Two-electron density-matrix bounds for carbamic acid (CH₃NO₂), (10e, 9o)

The model geometry is planar Cs, with these bond lengths in Å: C–N 1.35; C–O1 1.35; C–O2 1.20; N–H1 1.00; N–H2 1.00; O1–H3 0.97. Angles: O1–C–N 111°, O2–C–N 126°, H1–N–C 119°, H2–N–C 120°, H3–O1–C 109°. Dihedrals: O1–C–N–H1 180°, H3–O1–C–N 180°. H is the Coulomb Hamiltonian of 10 electrons in the 9 natural orbitals of a ¹A′ CASSCF/cc-pVDZ solution, with 11 inner orbitals (10 a′, 1 a″) kept full. This finite model is defined by its integrals in double precision, and its lower bounds say nothing about the continuum.

Orbitals (Cs labels; main atomic weights):
1 (a″): O1 2pπ
2 (a′): σ(N–H2); N 2p 43%, H2 1s 32%
3 (a′): σ(C–O); O2 2p 31%, O1 2p 27%, C 2s 16%
4 (a′): σ(C–O); O1 2p 36%, O2 2p 29%, C 2p 28%
5 (a″): π(C–O2); O2 2p 74%, C 2p 21%
6 (a″): π*(C–N, C–O); C 2p 56%, O2 2p 24%
7 (a′): σ*(C–O); C 2s 41%, O1 2p 15%, C 2p 14%
8 (a′): σ*(C–O, N–H); H2 1s 28%, C 2p 25%, N 2p 9%, non-valence 11%
9 (a′): σ*(C–O2, N–H2); H2 1s 30%, C 2p 22%, N 2p 15%

The determinant Φ with occupations |222220000⟩ lies at −243.8451 hartree. E is H's lowest singlet eigenvalue, in millihartree (mEh) from there, and −E will be called the correlation energy. How closely does each positivity condition bound E, and what does it forbid?

Energy bounds are rounded outwards (lower ones down, upper ones up). The gaps and percentages that follow come from the printed numbers, and are rounded down where marked ≥.

⟨H⟩ is linear in the one- and two-electron density matrices (the moments), so its minimum under conditions that every state obeys is a lower bound, here certified in interval arithmetic. The minimizing moments are called the optimum. With annihilators a, occupations n = a†a and their total N, ⟨B†B⟩ ≥ 0 for any linear combination B of monomials aa (D), a†a† (Q) or a†a (G). For aaa (T1) or a†aa (T2), the three-electron terms cancel in ⟨B†B + BB†⟩ ≥ 0. The moments are spin-invariant, and obey the sum rules ⟨X(N − 10)⟩ = ⟨XS_z⟩ = 0 for X = 1 or a†a. So the 10 electrons form 15 singlet and 30 triplet pairs, and the 8 holes 10 and 18. The 918 distinct moments fill blocks of these sizes.
operators | A′ | A″
D, Q, spin 0 | 27 | 18
D, Q, spin 1 | 18 | 18
G, spin 0 | 45 | 36
G, spin 1 | 45 | 36
T1, spin 1/2 | 124 | 116
T1, spin 3/2 | 38 | 46
T2, spin 1/2 | 378 | 351
T2, spin 3/2 | 162 | 162

H couples Φ by V = 161 mEh to a function with occupations |222202000⟩ that lies Δ = 1165 above it, so those two alone reach about Δ/2 − √(V² + Δ²/4) = −22. Full CI (2,688 ¹A′ functions) gives a state Ψ with the leading weights |222220000⟩ 0.952, |222202000⟩ 0.013, |222111100⟩ 0.0029, |221120110⟩ 0.0027, |202220011⟩ 0.0027, |221211100⟩ 0.0025 and occupations 1.994, 1.984, 1.982, 1.978, 1.962, 0.043, 0.024, 0.017, 0.015. Ψ proves E ≤ −106.566 and is numerically exact, so a lower bound's gap to that is its own slack. Among cheaper upper bounds, CISD (123 functions) gives −102.2, CISDT (545 functions) gives −103.2 and CISDTQ (1,401 functions) gives −106.504.

In the ladder, Pauli caps each spin orbital at one electron. An eigenvalue is the least value of a condition's mean square over B with coefficients of norm 1, and the last column has those below −10⁻⁵ of the next two conditions, at each optimum.
conditions | E ≥ | gap | gap over −E | seconds | eigenvalues
D | −8568 | 8461.434 | 7940% | 0.3 | Q −4.0, G −20
D+Pauli | −6100 | 5993.434 | 5624% | 0.3 | Q −1.0, G −6.4
DQ | −361 | 254.434 | 239% | 0.3 | G −0.65, T1 −0.12
DG | −117.81 | 11.244 | 11% | 0.4 | Q −0.020, T1 −0.019
DQG | −111.93 | 5.364 | 5.0% | 0.5 | T1 −0.0036, T2 −0.0083
DQG+T1 | −108.276 | 1.710 | 1.6% | 1.3 | T2 −0.0038
DQG+T2 | −106.797 | 0.231 | 0.22% | 11 | –
DQG+T1+T2 | −106.797 | 0.231 | 0.22% | 13 | –

D alone lets orbital 4 [σ(C–O)] hold 4.50 electrons, and Pauli closes 29% of the D gap.

The D+Pauli optimum violates Q, for example on orbital 1 [O1 2pπ]. For B = a†₁↑a†₁↓, B†B = (1−n₁↑)(1−n₁↓) = 1 − n₁↑ − n₁↓ + n₁↑n₁↓ has the mean 0.001 in Ψ, but −0.929 in that optimum. In all, Q closes 96% of the D+Pauli gap. Imposing this inequality alone gives E ≥ −5771, or 5.7% of the gain from Q.

The DQ optimum violates G, for example on orbital 5 [π(C–O2)]. For B = a†₅↑a₅↓, B†B = (1−n₅↑)n₅↓ = n₅↓ − n₅↑n₅↓ has the mean 0.005 in Ψ, but −0.015 in that optimum. In all, G closes 98% of the DQ gap. Imposing this inequality alone gains next to nothing.

The DG optimum violates Q, for example on orbitals 5 [π(C–O2)] and 6 [π*(C–N, C–O)]. Take B₁ = a†₆↑a†₆↓ and B₂ = a†₅↑a†₅↓.
rounded mean of | Ψ | DG
B₁†B₁ = (1−n₆↑)(1−n₆↓) = 1 − n₆↑ − n₆↓ + n₆↑n₆↓ | 0.971 | 0.972
B₂†B₂ = (1−n₅↑)(1−n₅↓) = 1 − n₅↑ − n₅↓ + n₅↑n₅↓ | 0.014 | 0.012
B₁†B₂ = a₆↓a₆↑a†₅↑a†₅↓ = a†₅↑a†₅↓a₆↓a₆↑ | −0.114 | −0.123
In the last column the cross term's size exceeds the Cauchy–Schwarz limit √(0.972×0.012) = 0.108. For B = B₁ + 7B₂, ⟨B†B⟩ = 0.972 + 49×0.012 − 14×0.123 = −0.162, against 0.061 in Ψ. In all, Q closes 52% of the DG gap. Imposing this 2×2 block alone gives E ≥ −117.68, or 2.2% of the gain from Q. All of Q on these 2 orbitals gives E ≥ −117.66, or 2.6% of that gain.

The DQG optimum violates T1, for example on orbitals 4 [σ(C–O)], 7 [σ*(C–O)], 8 [σ*(C–O, N–H)] and 9 [σ*(C–O2, N–H2)]. Take B₁ = a₈↑a₇↑a₄↑ and B₂ = a₉↑a₇↑a₄↑ (braces are anticommutators).
rounded mean of | Ψ | DQG
{B₁†, B₁} = n₄↑n₇↑n₈↑ + (1−n₄↑)(1−n₇↑)(1−n₈↑) = 1 − n₄↑ − n₇↑ − n₈↑ + n₄↑n₇↑ + n₄↑n₈↑ + n₇↑n₈↑ | 0.0024 | 0.0027
{B₂†, B₂} = n₄↑n₇↑n₉↑ + (1−n₄↑)(1−n₇↑)(1−n₉↑) | 0.0031 | 0.0019
{B₁†, B₂} = [n₄↑n₇↑ − (1−n₄↑)(1−n₇↑)]a†₈↑a₉↑ = −(1 − n₄↑ − n₇↑)a†₈↑a₉↑ | 0.0024 | 0.0032
In the last column the cross term's size exceeds the Cauchy–Schwarz limit √(0.0027×0.0019) = 0.0023. For B = B₁ − B₂, ⟨B†B + BB†⟩ = 0.0027 + 0.0019 − 2×0.0032 = −0.0018, against 0.0007 in Ψ. In all, T1 closes 68% of the DQG gap. Imposing this 2×2 block alone gives E ≥ −111.88, or 1.4% of the gain from T1. All of T1 on these 4 orbitals gives E ≥ −111.88, or 1.4% of that gain.

The DQG optimum violates T2, for example on orbitals 2 [σ(N–H2)], 3, 4 [σ(C–O)], 7 [σ*(C–O)] and 8 [σ*(C–O, N–H)]. Take B₁ = a†₂↓a₈↑a₄↑ and B₂ = a†₂↓a₇↑a₃↑.
rounded mean of | Ψ | DQG
{B₁†, B₁} = (1−n₂↓)n₄↑n₈↑ + n₂↓(1−n₄↑)(1−n₈↑) = n₂↓ − n₂↓n₄↑ − n₂↓n₈↑ + n₄↑n₈↑ | 0.0107 | 0.0098
{B₂†, B₂} = (1−n₂↓)n₃↑n₇↑ + n₂↓(1−n₃↑)(1−n₇↑) | 0.0030 | −0.0001
{B₁†, B₂} = [(1−n₂↓) + n₂↓]a†₄↑a†₈↑a₇↑a₃↑ = a†₄↑a†₈↑a₇↑a₃↑ | 0.0029 | 0.0019
The last column's −0.0001 for B₂ is already impossible, and the cross term makes it worse. For B = B₁ − 4B₂, ⟨B†B + BB†⟩ = 0.0098 − 16×0.0001 − 8×0.0019 = −0.0070, against 0.0355 in Ψ. In all, T2 closes 96% of the DQG gap. Imposing this 2×2 block alone gains next to nothing. All of T2 on these 5 orbitals gives E ≥ −111.82, or 2.1% of the gain from T2.

T2 closes 86% of the DQG+T1 gap. Its eigenvalue −0.0038 at that optimum belongs to B = 0.41 n₂↓a₂↑ − 0.30 a†₈↑a₉↑a₂↑ − 0.30 a†₈↓a₉↓a₂↑ − 0.27 a†₉↓a₈↓a₂↑ − 0.27 a†₉↑a₈↑a₂↑ + …

The optima's moments, here and above, are uncertified. In this selection, n with no arrow counts both spins, and S is an orbital's spin.
rounded mean of | Ψ | DQG+T1+T2 | DQG+T1 | DQG | DQ
n₁ | 1.994 | 1.994 | 1.994 | 1.992 | 1.942
n₂ | 1.984 | 1.984 | 1.984 | 1.984 | 1.947
n₃ | 1.982 | 1.982 | 1.982 | 1.980 | 1.930
n₄ | 1.978 | 1.978 | 1.977 | 1.977 | 1.923
n₅ | 1.962 | 1.962 | 1.960 | 1.959 | 1.913
n₆ | 0.043 | 0.043 | 0.045 | 0.048 | 0.140
n₇ | 0.024 | 0.024 | 0.025 | 0.025 | 0.079
n₈ | 0.017 | 0.017 | 0.018 | 0.018 | 0.067
n₉ | 0.015 | 0.015 | 0.015 | 0.016 | 0.058
a†₆↑a†₆↓a₅↓a₅↑ | −0.114 | −0.114 | −0.116 | −0.118 | −0.232
a†₉↑a†₉↓a₂↓a₂↑ | −0.044 | −0.044 | −0.046 | −0.052 | −0.043
a†₇↑a†₇↓a₄↓a₄↑ | −0.044 | −0.044 | −0.043 | −0.046 | −0.073
S₅·S₆ | −0.007 | −0.007 | −0.007 | −0.006 | −0.001

So −106.797 ≤ E ≤ −106.566. CISD provably holds at least 102.2/111.93 ≥ 91.3% of the correlation energy by DQG, and 102.2/106.797 ≥ 95.6% by DQG+T1+T2.